A one-dimensional complex A₃BC with contact forces

The real line holds three bosons A of mass 2 and charge −1, one particle B of mass 4 and charge 1 and one particle C of mass 1 and charge 4. H = Σpᵢ²/2mᵢ + Σgᵢⱼδ(xᵢ − xⱼ) over ten pairs (ħ = 1), with the charges' products g(AA) = 1, g(AB) = −1, g(AC) = −4 and g(BC) = 4. Is A₃BC stable, and where is the bottom E of its spectrum?

Decimal bounds are rounded outwards (lower ones down, upper ones up). Percentages come from the printed bounds.

A pair of reduced mass μ has the cusp exp(−κ|x|), with κ = −μg: κ(AA) = −1 × 1 = −1, κ(AB) = 1 × 4/3 = 4/3, κ(AC) = 4 × 2/3 = 8/3 and κ(BC) = −4 × 4/5 = −16/5. So AB is bound at −½ × 4/3 × 1 = −2/3 and AC is bound at −½ × 8/3 × 4 = −16/3.

Hall–Post: the internal kinetic energy is the sum of the pairs' relative ones with weights (mᵢ + mⱼ)/11, and each weight divides that pair's energy. Dropping the AA and BC repulsion leaves E ≥ −3 × (2/3)/(6/11) − 3 × (16/3)/(3/11) = −187/3 ≥ −62.3334.

Barta: E is at least the least Hψ/ψ of any positive ψ. The product ψ of the ten cusps cancels every δ, and decays in each gap at the rate a = Σκ of the pairs spanning it. With vᵢ = −∂ᵢ ln ψ/mᵢ, the ten orderings up to reflection have
ordering | a | v | Hψ/ψ = −Σ½mv² | probability, rounded to sum to 1
AAABC | 2, 6, 12, 24/5 | −1, −2, −3, 9/5, 24/5 | −32 | 0.0002
AAACB | 2, 6, 12, 4/5 | −1, −2, −3, 56/5, 1/5 | −384/5 | 0.0011
AABAC | 2, 6, 22/15, 24/5 | −1, −2, 17/15, −5/3, 24/5 | −328/15 | 0.0016
AABCA | 2, 6, 22/15, 2 | −1, −2, 17/15, −8/15, 1 | −392/45 | 0.0038
AACAB | 2, 6, 2/15, 4/5 | −1, −2, 88/15, −1/3, 1/5 | −112/5 | 0.1044
AACBA | 2, 6, 2/15, 2 | −1, −2, 88/15, −7/15, 1 | −1064/45 | 0.0418
ABAAC | 2, 2/15, 22/15, 24/5 | −1, 7/15, −2/3, −5/3, 24/5 | −728/45 | 0.0712
ABACA | 2, 2/15, 22/15, 2 | −1, 7/15, −2/3, −8/15, 1 | −136/45 | 0.1708
ACAAB | 2, 22/15, 2/15, 4/5 | −1, 8/15, 2/3, −1/3, 1/5 | −16/9 | 0.4271
BAAAC | 4/5, 2/15, 22/15, 24/5 | −1/5, 1/3, −2/3, −5/3, 24/5 | −224/15 | 0.1780
The least value, in AAACB, proves E ≥ −384/5 = −76.8000. The probabilities go as 1/Πa, and averaging with their unrounded values gives E ≤ −8.5738.

The v need not be a gradient. Squaring ∂ᵢ + mᵢvᵢ proves E ≥ −max Σ½mv² whenever the separation speeds of two neighbours, before and after their exchange, add up to at least −2g: −2 for AA, 2 for AB, 8 for AC and −8 for BC. The optimum rounds to this, with v reversed and negated in mirror images.
ordering | v | Σ½mv²
AAABC | −0.42, −1.42, −2.42, 2.12, −0.01 | 17.03805
AAACB | 0, −0.79, −1.79, 5.15, 0 | 17.08945
AABAC | −0.86, −1.86, 1.07, −1.47, 4.11 | 17.09595
AABCA | −1.47, −2.47, 1.85, −1.44, 0.98 | 17.104
AACAB | −1.67, −2.67, 1.26, 2.32, 0.7 | 17.074
AACBA | −0.41, −1.41, 3.52, −1.19, 2.43 | 17.0885
ABAAC | −1.2, 0.39, −0.54, −1.54, 5.03 | 17.05785
ABACA | −2.33, 0.47, −1.85, 1.22, 2.65 | 17.0599
ACAAB | −3.01, −1.93, 2.14, 1.14, 0.34 | 17.03295
BAAAC | −0.16, 0.25, −0.75, −1.75, 5.17 | 17.10315
In AAACB, for instance, AA has 2 × (−0.79) = −1.58, AA has 2 × (−1) = −2, AC has 6.94 + 1.06 = 8 with AACAB and CB has −5.15 − 2.13 = −7.28 with AAABC. Hence E ≥ −17.104.

For an upper bound, let the rate in a gap depend freely on the two groups that it separates: a = 2.8 for A–A₂BC, 0.01 for B–A₃C, 6.3 for C–A₃B, 5.1 for A₂–ABC, 2.8 for AB–A₂C, 5 for AC–A₂B and 6.4 for BC–A₃.
ordering | probability | v | Σ½mv² | contacts Σga
AAABC | 0.0002 | −1.4, −1.15, −0.65, 0.025, 6.3 | 23.55 | 2.8 + 5.1 − 6.4 + 25.2 = 26.7
AAACB | 0.1497 | −1.4, −1.15, −0.65, 6.39, 0.0025 | 24.12 | 2.8 + 5.1 − 25.6 + 0.04 = −17.66
AABAC | 0.0003 | −1.4, −1.15, 0.025, −0.65, 6.3 | 23.55 | 2.8 − 5.1 − 5 − 25.2 = −32.5
AABCA | 0.0007 | −1.4, −1.15, 0.025, 2.2, 1.4 | 7.664 | 2.8 − 5.1 + 20 − 11.2 = 6.5
AACAB | 0.3421 | −1.4, −1.15, 2.3, 1.395, 0.0025 | 7.874 | 2.8 − 20.4 − 11.2 − 0.01 = −28.81
AACBA | 0.0012 | −1.4, −1.15, 2.3, 0, 1.4 | 7.888 | 2.8 − 20.4 + 11.2 − 2.8 = −9.2
ABAAC | 0.0006 | −1.4, 0, −1.1, −0.65, 6.3 | 23.44 | −2.8 − 2.8 + 5 − 25.2 = −25.8
ABACA | 0.0012 | −1.4, 0, −1.1, 2.2, 1.4 | 7.550 | −2.8 − 2.8 − 20 − 11.2 = −36.8
ACAAB | 0.3489 | −1.4, −2.2, 1.1, 1.395, 0.0025 | 7.536 | −11.2 − 20 + 2.8 − 0.01 = −28.41
BAAAC | 0.1551 | −0.0025, −1.395, −1.1, −0.65, 6.3 | 23.42 | −0.01 + 2.8 + 5 − 25.2 = −17.41
The unrounded entries give E ≤ −12.5664, and sums of 3, 8 and 24 such functions, with identical particles told apart and then symmetrized, give −13.0505, −13.3866 and −13.4973 (4.6 s).

Against E ≤ −13.4973, relative gaps are 362% for Hall–Post, 469% for Barta and 27% for the unrounded v, whose bound is −17.0768 (40 ms). Dropping the AA repulsion lowers that to −20.690. Dropping the BC repulsion lowers that to −19.751.

The same bound on the fragments gives thresholds of at least −16.5891 for B + A₃C, at least −11.7563 for AB + A₂C, at least −11.3647 for A + A₂BC, at least −6.4052 for AC + A₂B, at least −5.4278 for A₂ + ABC, at least −1.3143 for C + A₃B and 0 for BC + A₃. The upper bound is not below the value for B + A₃C, so stability is left open.